28 particles with the Coulomb repulsion 1/r in a periodic 3D cell

28 identical classical particles lie in a periodic cell of volume 28, which is a cube. They and their images interact by v(r) = 1/r, in a uniform neutralizing background. Enclose e₀, the least value of the energy per particle e.

Bounds are rounded outwards (lower ones down, upper ones up). Gaps come from the printed bounds.

The edges are 3.037, 3.037, 3.037, and the wave exp(2πik·x) with indices (n₁ n₂ n₃) has k² = q/9.221, where q = n₁² + n₂² + n₃². Take Ewald's split v = s + w with s = erfc(√π r)/r, and let a hat denote the Fourier transform. Then e = b + ½ Σ s(r) + ½ Σ m ŵ(k). The first sum is over a particle's partners and images, averaged over particles, and the second over k ≠ 0, with m = |Σ exp(2πik·x)|²/784. The constant is b = [−ŝ(0) − w(0)]/2 = −1.5. Both sums are nonnegative, and a particle's own images give 2.67×10⁻¹⁴, so e₀ ≥ −1.5000.

A Bravais lattice fits if its reciprocal basis has integer indices with determinant ±28. The best found are:
basis | q | first three r (partners) | ½ Σ s | ½ Σ m ŵ | e, at most
(1 0 3) (1 −3 1) (2 2 −2) | 10, 11, 12 | 1.051 (2), 1.063 (2), 1.106 (2) | 0.02810 | 0.03111 | −1.4407
(3 −1 1) (1 −3 −1) (1 2 −2) | 11, 11, 9 | 1.029 (2), 1.063 (2), 1.074 (2) | 0.0306 | 0.0347 | −1.4347
(1 0 3) (3 −1 0) (0 3 −1) | 10, 10, 10 | 1.035 (6), 1.283 (6), 1.315 (2) | 0.03144 | 0.03467 | −1.4338
(2 −2 1) (2 2 1) (3 0 −2) | 9, 9, 13 | 0.97 (2), 1.09 (4), 1.173 (4) | 0.0333 | 0.0381 | −1.4286
None of 304 numerical descents beats the first.

Following Delsarte and Yudin, move a function g(x) = Σ g_k cos(2πk·x)/28 from the first sum to the second. Both stay nonnegative if g lies below s summed over images and g_k ≥ −ŵ(k), and the bound rises by [g₀ − g(0)]/2. Linear programs find g, and Taylor bounds on boxes prove the inequality. Gaps are relative to the 0.0593 between b and the upper bound. Unused waves have g_k = 0, so their ½ Σ m ŵ is dropped, which is listed for the best trial on the same scale. The relaxed (dual) optimum can give an unused wave an impossible m ≤ −0.002, and the first with k² < 5.5 is named.
q up to | waves | lower bound | gap | dropped | violated | seconds
3 | 26 | −1.4948 | 91% | 52% | m(2 0 0) = −0.73 | 0.1
6 | 80 | −1.4770 | 61% | 52% | m(2 2 0) = −0.15 | 0.3
11 | 170 | −1.4642 | 40% | 15% | m(3 2 2) = −0.070 | 0.4
22 | 460 | −1.4462 | 9.3% | under 0.1% | m(4 3 0) = −0.13 | 0.8
33 | 798 | −1.4454 | 7.9% | under 0.1% | m(5 3 2) = −0.0077 | 3.0
45 | 1308 | −1.4454 | 7.9% | under 0.1% | m(7 1 0) = −0.025 | 2.4
So −1.4454 ≤ e₀ ≤ −1.4407.

Some waves of the best certificate, with m averaged over those related by symmetry (uncertified; 0 means zero within the solvers' tolerance):
indices | number | q | k | ŵ | ŵ + g_k | m, relaxed | m, trial
(1 0 0) | 6 | 1 | 0.329 | 2.09 | 2.11 | 0 | 0
(1 1 0) | 12 | 2 | 0.466 | 0.742 | 0.744 | 0 | 0
(1 1 1) | 8 | 3 | 0.570 | 0.352 | 0.342 | 0 | 0
(2 0 0) | 6 | 4 | 0.659 | 0.188 | 0.174 | 0 | 0
(2 1 0) | 24 | 5 | 0.736 | 0.107 | 0.0888 | 0 | 0
(2 1 1) | 24 | 6 | 0.807 | 0.0633 | 0.0451 | 0 | 0
(2 2 0) | 12 | 8 | 0.931 | 0.0240 | 0.00813 | 0 | 0
(2 2 1) | 24 | 9 | 0.988 | 0.0152 | 0.0037 | 0 | 0
(3 0 0) | 6 | 9 | 0.988 | 0.0152 | 0.0019 | 0 | 0
(3 1 0) | 24 | 10 | 1.041 | 0.00973 | 0 | 0.011 | 0.083
(3 1 1) | 24 | 11 | 1.092 | 0.00629 | 0 | 0.22 | 0.17
(2 2 2) | 8 | 12 | 1.141 | 0.00410 | 0 | 0.32 | 0.25
(3 2 0) | 24 | 13 | 1.187 | 0.00269 | 0 | 0.13 | 0.083
(3 2 1) | 48 | 14 | 1.232 | 0.00178 | 0 | 0.031 | 0.042
(4 0 0) | 6 | 16 | 1.317 | 0.000787 | 0 | 0.18 | 0
(4 2 1) | 48 | 21 | 1.509 | 0.000109 | 0.00061 | 0 | 0.083
Over all waves, and from unrounded values, the trial's ½ Σ (ŵ + g_k) m is 28% of the gap, with 27% from (4 2 1), and its pairs' s − g is the rest.

The infinite bcc crystal has e = −1.4442. That lies within the enclosure, so no frustration is proved.